Entropy of a four-state model with anisotropic exclusions on the square lattice

Each site of the infinite square lattice is in one of the states a, b, c, d. Neighbours along x may not form the pairs cd or dd, and neighbours along y may not form the pairs aa, ad, cc or dd, in either order. All allowed configurations have weight 1. Bound κ = lim Z^(1/N), where Z sums these weights on a rectangle of N sites with free boundaries. The entropy per site is ln κ.

Bounds are rounded outwards (lower ones down, upper ones up), and the gaps between them come from the printed numbers.

Let λₙ and μₙ be the growth factors of Z per row on an open strip and on a cylinder, with rows of n sites along x. Building Z column by column instead uses a matrix S that is symmetric, because the weights are mirror symmetric. Rayleigh's principle for S, with half of a strip as trial vector, gives κ^(n−m) ≥ λₙ/λₘ for odd m < n, and tr Sⁿ gives κⁿ ≤ μₙ for even n (Calkin–Wilf).

Each growth factor is the top eigenvalue of a transfer matrix T. Rows equivalent under spatial symmetry form one class, as do those joined by a slash, which continue alike. Entry (i, j) sums the weights of all rows of class j that can follow one of class i. Rows that are forbidden, or that nothing can follow, are left out.

Strip of 1, on a/d, b, c: T = [0 1 1; 2 1 1; 2 1 0] has the characteristic factor x³ − x² − 5x − 2, so λ₁ ≈ 2.9354.
Strip of 2, on aa/ad, ab/bd, ac, bb, bc, cc: T = [0 0 0 1 2 1; 0 2 1 1 2 1; 0 2 1 1 1 0; 3 4 2 1 2 1; 3 4 1 1 1 0; 3 4 0 1 0 0] maps (18, 28, 20, 45, 34, 27) to (140, 216, 155, 346, 265, 211), so 346/45 ≤ λ₂ ≤ 211/27. Numerically, λ₂ ≈ 7.7443. Closing it changes nothing, so μ₂ = λ₂.
Strip of 3, on aaa/aad/ada/dad, aab/adb/bad, aac/cad, aba/abd/dbd, abb/bbd, abc/cbd, aca, acb, acc, bab/bdb, bac, bbb, bbc, bcb, bcc, cac, cbc, ccc: T = [0 0 0 0 0 0 0 0 0 0 0 1 2 1 2 0 1 1; 0 0 0 0 2 2 0 1 1 0 0 1 2 1 2 0 1 1; 0 0 0 0 2 2 0 1 1 0 0 1 1 1 1 0 0 0; 0 0 0 0 0 0 0 0 0 2 2 1 2 1 2 1 1 1; 0 3 2 0 2 2 0 1 1 2 2 1 2 1 2 1 1 1; 0 3 2 0 2 2 0 1 1 2 1 1 1 1 1 0 0 0; 0 0 0 0 0 0 0 0 0 2 2 1 2 0 0 1 1 0; 0 3 2 0 2 2 0 0 0 2 2 1 2 0 0 1 1 0; 0 3 2 0 2 2 0 0 0 2 1 1 1 0 0 0 0 0; 0 0 0 4 4 4 1 2 2 0 0 1 2 1 2 0 1 1; 0 0 0 4 4 2 1 2 1 0 0 1 1 1 1 0 0 0; 5 6 4 4 4 4 1 2 2 2 2 1 2 1 2 1 1 1; 5 6 2 4 4 2 1 2 1 2 1 1 1 1 1 0 0 0; 5 6 4 4 4 4 0 0 0 2 2 1 2 0 0 1 1 0; 5 6 2 4 4 2 0 0 0 2 1 1 1 0 0 0 0 0; 0 0 0 4 4 0 1 2 0 0 0 1 0 1 0 0 0 0; 5 6 0 4 4 0 1 2 0 2 0 1 0 1 0 0 0 0; 5 6 0 4 4 0 0 0 0 2 0 1 0 0 0 0 0 0] maps (11, 17, 12, 16, 25, 19, 11, 19, 15, 26, 19, 41, 31, 32, 25, 14, 24, 20) to (229, 351, 251, 333, 530, 397, 231, 394, 306, 548, 395, 857, 647, 676, 526, 286, 495, 414), so 306/15 ≤ λ₃ ≤ 530/25. Numerically, λ₃ ≈ 20.903.
Cylinder of 3, on aaa/aad, aab/abd, aac, abb/bbd, abc, acc, bbb, bbc, bcc, ccc: T = [0 0 0 0 0 0 1 3 3 1; 0 0 0 2 2 1 1 3 3 1; 0 0 0 2 2 1 1 2 1 0; 0 3 1 4 4 2 1 3 3 1; 0 3 1 4 3 1 1 2 1 0; 0 3 1 4 2 0 1 1 0 0; 4 9 3 6 6 3 1 3 3 1; 4 9 2 6 4 1 1 2 1 0; 4 9 1 6 2 0 1 1 0 0; 4 9 0 6 0 0 1 0 0 0] maps (14, 20, 14, 30, 22, 17, 47, 36, 29, 24) to (266, 387, 269, 582, 425, 321, 907, 697, 557, 463), so 321/17 ≤ μ₃ ≤ 582/30. Numerically, μ₃ ≈ 19.306.

Each eigenvalue lies between a Rayleigh quotient and the largest ratio (Tv)ᵢ/vᵢ of a positive vector (Collatz–Wielandt), and what follows uses those enclosures unrounded, or the exact values. The table takes the best m, and gives the least gap so far in ln κ over the entropy, Δ ≈ 0.989 per site. The time at n = 5 includes finding μ₅.
n | m | κ ≥ | κ ≤ | gap/Δ | time
2 | 1 | 2.6382 | 2.7829 | 5.4% | <0.01 s
3 | 1 | 2.6685 | – | 4.2% | <0.01 s
4 | 3 | 2.6875 | 2.6919 | 0.17% | <0.01 s
5 | 3 | 2.6886 | – | 0.12% | 0.02 s
6 | 5 | 2.68938 | 2.68956 | 0.0068% | 0.08 s
7 | 5 | 2.68943 | – | 0.0049% | 0.07 s
8 | 7 | 2.6894569 | 2.6894636 | 0.00025% | 2 s
9 | 7 | 2.6894585 | – | 0.00019% | 2 s

Parity matters here: λ₃/λ₂ = 2.6992 exceeds κ and μ₃^(1/3) = 2.6826 is below κ. Strips and cylinders with rows along y give 2.6858 ≤ κ ≤ 2.6932 up to n = 6.

Altogether 2.6894585 ≤ κ ≤ 2.6894636, so 0.9893398 ≤ ln κ ≤ 0.9893418. With activities exp(∓0.005) for state a, μ₈ gives κ ≤ 2.6867820 and κ ≤ 2.6921544. By convexity, with κ ≥ 2.6894585, its share ρ of the sites obeys 0.1991 ≤ ρ ≤ 0.2004.